A quantum dot of 14 unit cubes in three layers

Layer 1:
A · ·
B · ·
C D ·

Layer 2:
E · ·
F G ·
H I ·

Layer 3:
· · ·
J K ·
L M N

Layers are stacked along z, with x to the right and y up the page. Bound the lowest eigenvalue λ of the continuum −∇² in the union of A to N, with ψ = 0 on its surface. Where is the coarse lower bound's slack?

Bounds are rounded outwards (lower ones down, upper ones up). Gaps come from the printed bounds.

Enlarging the dot lowers λ, so the enclosing 3×3×3 box gives λ ≥ π²(1/9 + 1/9 + 1/9) ≥ 3.289. The ball of the same volume 14, with a radius just under 1.4952, lies lower too (Faber–Krahn), so λ ≥ π²/1.4952² ≥ 4.414. Along a wall-to-wall chord of length ℓ, the kinetic energy is at least π²/ℓ² per unit probability. Summed over the axis-parallel chords through a point, 1/ℓ² is 1/9 + 1/9 + 1/4 = 17/36 in C, F, H, L and M; 1/9 + 1/4 + 1/4 = 11/18 in I and J; 1/4 + 1/4 + 1/4 = 3/4 in G and K; 1/9 + 1/9 + 1 = 11/9 in B; 1/9 + 1/4 + 1 = 49/36 in A, D and E; 1/9 + 1 + 1 = 19/9 in N. So λ ≥ 17π²/36 ≥ 4.660.

A plane section, which costs at least its own lowest level (certified separately), can replace two of the chords. Each cube then pays for its section and for the chord normal to it.

normal | sections and their lower bounds | a cheapest cube | λ ≥
x | ABCEFHJL 2.72; DGIKM 4.69; N 19.73 | L: 2.72 + π²/9 | 3.81
y | CDHILMN 3.47; BFGJK 4.69; AE 12.33 | C: 3.47 + π²/9 | 4.56
z | EFGHI, JKLMN 4.69; ABCD 9.35 | F: 4.69 + π²/9 | 5.78

The inscribed 2×2×2 box FGHIJKLM gives λ ≤ 3π²/4 ≤ 7.403. A better trial state mixes the normalized ground states of three boxes, each extended by zero: u₁ on FGHIJKLM (2×2×2, level 7.403), u₂ on ABCEFH (1×3×2, level 13.44) and u₃ on CDHILM (2×1×3, level 13.44). Where they overlap, (∫uᵢuⱼ, ∫∇uᵢ·∇uⱼ) is (0.154, 0.170) for u₁u₂; (0.486, 2.94) for u₁u₃; (0.174, 0.812) for u₂u₃. These are rounded to the safe side, and ψ = 10u₁ + 2u₂ + u₃ has ∫ψ² ≥ 121.576 and ∫|∇ψ|² ≤ 876.348, so λ ≤ 7.209.

Hersch's method gives each shared face its own number p, and adds p∫ψ² over that face to the energy on one side and −p∫ψ² on the other, which changes nothing in total. Each cube then separates into intervals with these Robin coefficients at their ends (∞ at walls), and λ is at least the lowest cube's level. The table gives each interval's two coefficients and its ground state, with rounded constants and coordinates measured within the cube, and adds up the exact levels, each rounded down.

cube | x ends: ground state | y | z | level ≥
A | (∞, ∞): sin(πx) | (−1.3, ∞): sinh(0.978(1−y)) | (∞, −1.7): sinh(1.55z) | 9.86 − 0.96 − 2.42 = 6.48
B | (∞, ∞): sin(πx) | (−0.6, 1.3): sinh(0.255(1−y) + 0.20) | (∞, −1.9): sinh(1.80z) | 9.86 − 0.07 − 3.24 = 6.55
C | (∞, 0.9): sin(1.99x) | (∞, 0.6): sin(1.88y) | (∞, −1.3): sinh(0.978z) | 3.97 + 3.53 − 0.96 = 6.54
D | (−0.9, ∞): sin(0.542(1−x)) | (∞, ∞): sin(πy) | (∞, −2): sinh(1.92z) | 0.29 + 9.86 − 3.67 = 6.48
E | (∞, ∞): sin(πx) | (−2.9, ∞): sinh(2.88(1−y)) | (1.7, ∞): sin(2.22(1−z)) | 9.86 − 8.31 + 4.94 = 6.49
F | (∞, 0.5): sin(1.84x) | (0, 2.9): cos(1.18y) | (1.9, 0.4): cos(1.28z − 0.98) | 3.37 + 1.40 + 1.63 = 6.40
G | (−0.5, ∞): sin(1.17(1−x)) | (−0.2, ∞): sin(1.43(1−y)) | (∞, 0.4): sin(1.79z) | 1.35 + 2.05 + 3.20 = 6.60
H | (∞, 0.1): sin(1.63x) | (∞, 0): sin(πy/2) | (1.3, 0.3): cos(1.12z − 0.86) | 2.66 + 2.46 + 1.25 = 6.37
I | (−0.1, ∞): sin(1.50(1−x)) | (∞, 0.2): sin(1.69y) | (2, 0.1): sin(1.14z + 0.52) | 2.26 + 2.85 + 1.29 = 6.40
J | (∞, −0.1): sin(1.50x) | (0.1, ∞): sin(1.63(1−y)) | (−0.4, ∞): sin(1.26(1−z)) | 2.26 + 2.66 + 1.59 = 6.51
K | (0.1, ∞): sin(1.63(1−x)) | (−0.1, ∞): sin(1.50(1−y)) | (−0.4, ∞): sin(1.26(1−z)) | 2.66 + 2.26 + 1.59 = 6.51
L | (∞, 0): sin(πx/2) | (∞, −0.1): sin(1.50y) | (−0.3, ∞): sin(1.35(1−z)) | 2.46 + 2.26 + 1.82 = 6.54
M | (0, 3.6): cos(1.24x) | (∞, 0.1): sin(1.63y) | (−0.1, ∞): sin(1.50(1−z)) | 1.53 + 2.66 + 2.26 = 6.45
N | (−3.6, ∞): sinh(3.59(1−x)) | (∞, ∞): sin(πy) | (∞, ∞): sin(πz) | −12.93 + 9.86 + 9.86 = 6.79

Hence λ ≥ 6.37, set by H, which beats the planes' 5.78. Subdividing tightens this. Each row below uses the optimal p on its grid for the lower bound, and Rayleigh–Ritz with piecewise triquadratic functions for the upper one. Graded parts grow as 1:3:5 from both ends.

parts per side | numbers p | functions | lower | upper | gap/upper | time
1 | 21 | 45 | 6.47 | 6.94 | 6.8% | 10 ms
2 equal | 252 | 595 | 6.59 | 6.84 | 3.7% | 40 ms
4 equal | 2352 | 5895 | 6.69 | 6.81 | 1.8% | 0.6 s
4 graded | 2352 | 5895 | 6.723 | 6.798 | 1.1% | 0.7 s
6 graded | 8316 | 21275 | 6.755 | 6.794 | 0.57% | 6.1 s

With undivided cubes, the best p makes all 14 levels equal, and their Lagrange multipliers act as probabilities. On the best trial state the 14 inequalities have a total slack of 6.794 − 6.47 ≈ 0.32. The shares, uncertified, are:

cube | multiplier | trial probability | slack
F | 18.5% | 16.4% | 38.9%
H | 15.1% | 16.0% | 7.4%
I | 14.2% | 14.0% | 15.5%
G | 12.0% | 11.8% | 7.3%
M | 9.4% | 10.1% | 11.8%
J | 8.4% | 9.6% | 1.3%
L | 7.5% | 9.4% | 0.3%
K | 8.7% | 9.3% | 1.1%
C | 2.2% | 1.5% | 5.5%
B | 1.8% | 0.9% | 3.6%
D | 1.1% | 0.6% | 3.3%
E | 0.7% | 0.2% | 2.5%
N | 0.2% | 0.1% | 1.4%
A | 0.2% | 0.1% | 0.1%